Two protons and three neutrons in the 0d5/2 shell with a Gaussian force: bounds on the lowest I = 5/2, T = 1/2 level

Two protons and three neutrons occupy one j = 5/2 orbit, a finite basis of 12 states, as in the simplest model of ²¹Ne on a ¹⁶O core. In MeV,
H = −2 n₀ − 1.28 n₁ − 1.05 n₂ − 1.41 n₃ − 0.51 n₄ − 2.56 n₅,
where n_J counts the pairs of angular momentum J = 0, …, 5 (isospin 1 for even J, 0 for odd). The pair energies come, scaled and rounded, from an attraction ∝ exp(−r²/μ²) that acts only in even partial waves, with μ = 1.5 in units of the oscillator length. Bound E, the lowest of the four levels with total spin I = 5/2 and isospin T = 1/2.

Bounds are rounded outwards (lower ones down, upper ones up), and the certificate's collected terms down. Gaps and percentages come from the printed numbers.

⟨H⟩ depends only on the mean n_J ≥ 0, so minimizing it under any conditions that every state obeys bounds E from below. There are 5·4/2 = 10 pairs, so E ≥ 10·(−2.56) = −25.6. Written as a sum over pairs, T² fixes Y = n₀ + n₂ + n₄ at T(T + 1)/2 + 3·5·3/8 = 6. Likewise I² fixes X = 2 n₁ + 6 n₂ + 12 n₃ + 20 n₄ + 30 n₅ at I(I + 1) + 5·3·j(j + 1) = 35/4 + 525/4 = 140. These sum rules give −20.75, at n₀ = 5, n₄ = 1 and n₅ = 4.

The square of the rank-k multipole operator (k = 2, …, 5) can't be negative. Recoupled into pairs, it is G_k = 5 + 2 Σ R_k(J) n_J ≥ 0, with R_k(J) = −6(−1)^J{5/2 5/2 J; 5/2 5/2 k} (a 6j symbol). The isovector one (k ≥ 1) is G′_k = 15 + 2 (Σ_(J even) − 3 Σ_(J odd)) R_k(J) n_J ≥ 0. The SO(5) quasi-spin Casimir gives n₀ = [(5 − v)(13 − v)/4 + t(t + 1) − 3/4]/6 at seniority v and reduced isospin t. State counting allows (v, t) = (1, 1/2), (3, 1/2) and (5, 1/2), with n₀ = 2, 5/6 and 0, so n₀ ≤ 2.

Of these 10 inequalities the minimum violates four. Each step imposes the violated one that raises the bound most. Bounds come from the unrounded minima.
1. G₅ = 5 − (462 n₀ − 330 n₁ + 165 n₂ − 55 n₃ + 11 n₄ − n₅)/231 is −5.03 there. Imposing G₅ ≥ 0 gives E ≥ −17.00, at n₀ = 34/35, n₁ ≈ 0.363, n₂ = 176/35 and n₅ ≈ 3.64. In its place, G′₁ (which was −12) would give −17.64, n₀ ≤ 2 would give −18.26 and G₃ (which was −5.0) would give −19.76.
2. G′₁ = 15 − (70 n₀ − 186 n₁ + 46 n₂ − 66 n₃ − 10 n₄ + 150 n₅)/35 is −7.2 there. Imposing G′₁ ≥ 0 gives E ≥ −16.79, at n₀ ≈ 2.52, n₁ ≈ 0.926, n₂ ≈ 1.68, n₄ ≈ 1.79 and n₅ ≈ 3.07.
3. Imposing n₀ ≤ 2 gives E ≥ −16.41, at n₀ = 2, n₁ ≈ 0.9263, n₂ ≈ 2.433, n₄ ≈ 1.567 and n₅ ≈ 3.074. In its place, G₃ (which was −0.12) would give −16.76.
Now all 10 hold, and G₅ is no longer tight. For a certificate, subtract the conditions with rounded multipliers, collect terms, and give all 10 pairs the lowest coefficient:
H ≥ H − 0.1844 G′₁ − 0.7186 (2 − n₀) − 1.382 (Y − 6) − 0.0175 (X − 140)
≥ 6.5388 − 2.2946 n₀ − 2.2950 n₁ − 2.2947 n₂ − 1.9678 n₃ − 2.2947 n₄ − 2.2948 n₅
≥ 6.5388 − 10·2.2950 ≥ −16.42. The unrounded certificate, which isn't printed, proves the stronger −16.41.
Leaving out one group at a time, the linear program falls to −17.00 without the G′_k and to −16.76 without seniority, and can spare the even-rank G_k or the odd-rank G_k.

Trial states in this sector bound E from above. The one of seniority 1, with n_J ≈ 2.00, 0.57, 1.43, 1.33, 2.57, 2.10, gives E ≤ −14.78. One of greatest G₂, with n_J ≈ 1.61, 0.97, 2.24, 0.51, 2.15, 2.52, gives E ≤ −15.07. The best I = 5/2, T = 1/2 vector in 28 determinants (10 ms), with n_J ≈ 1.76, 0.86, 2.04, 0.68, 2.19, 2.47, gives E ≤ −15.15. The best vector's excess of 1.27 MeV over −16.42 comes from the certificate's terms (multiplier times value in the unrounded state), led by 0.1844·4.68 for G′₁ (68%), 0.3272·0.678 for n₃ (17%) and 0.7186·0.240 for (2 − n₀) (14%). The other 1% is rounding and smaller terms.

For O of the form a†a†a† (T1) or a†a†a (T2), the three-body terms of O†O + OO† ≥ 0 cancel, which leaves 25 matrix conditions on the n_J, of size ≤ 6. Step 3 violates ten, above all T2 at rank 7/2 and isospin 1/2. That one implies −77 n₀ + 230 n₁ − 23 n₂ + 186 n₃ + 36 n₄ − 55 n₅ ≥ 0, where step 3 has −110, and this cut alone gives −15.78. With all 25, a minimum (uncertified) has n_J ≈ 2.00, 0.95, 1.95, 0.34, 2.05, 2.71.
conditions | E ≥ | gap | time
sum rules | −20.75 | 230% | <1 ms
linear program | −16.41 | 52% | 1 ms
+ T1 | −16.14 | 41% | 20 ms
+ T2 | −15.73 | 24% | 30 ms
Gaps to the upper bound are shares of the 2.44 MeV of binding below −12.71, the mean energy of all T = 1/2 states. So −15.73 ≤ E ≤ −15.15 MeV, with the lower bound from the T2 row, whose own certificate isn't printed.

Nearby spins have these numbers of levels, two lower bounds and upper bound.
I | levels | linear program | + T1, T2 | E ≤
1/2 | 2 | −15.71 | −14.85 | −13.46
3/2 | 3 | −16.02 | −15.33 | −14.98
5/2 | 4 | −16.41 | −15.73 | −15.15
7/2 | 4 | −15.45 | −14.73 | −14.11
9/2 | 4 | −15.65 | −14.98 | −14.43
11/2 | 3 | −15.10 | −14.40 | −13.50
13/2 | 2 | −14.87 | −14.18 | −13.85
15/2 | 1 | −14.01 | −13.28 | −12.05
The lowest T = 1/2 level lies at or below −15.15. Run on all 9 possible spins, listed or not, the linear program leaves I ≤ 9/2 for it, the least bound among the rest being −15.10 at I = 11/2. Adding T1 and T2 leaves I = 3/2 or 5/2, the least bound among the rest being −14.98 at I = 9/2.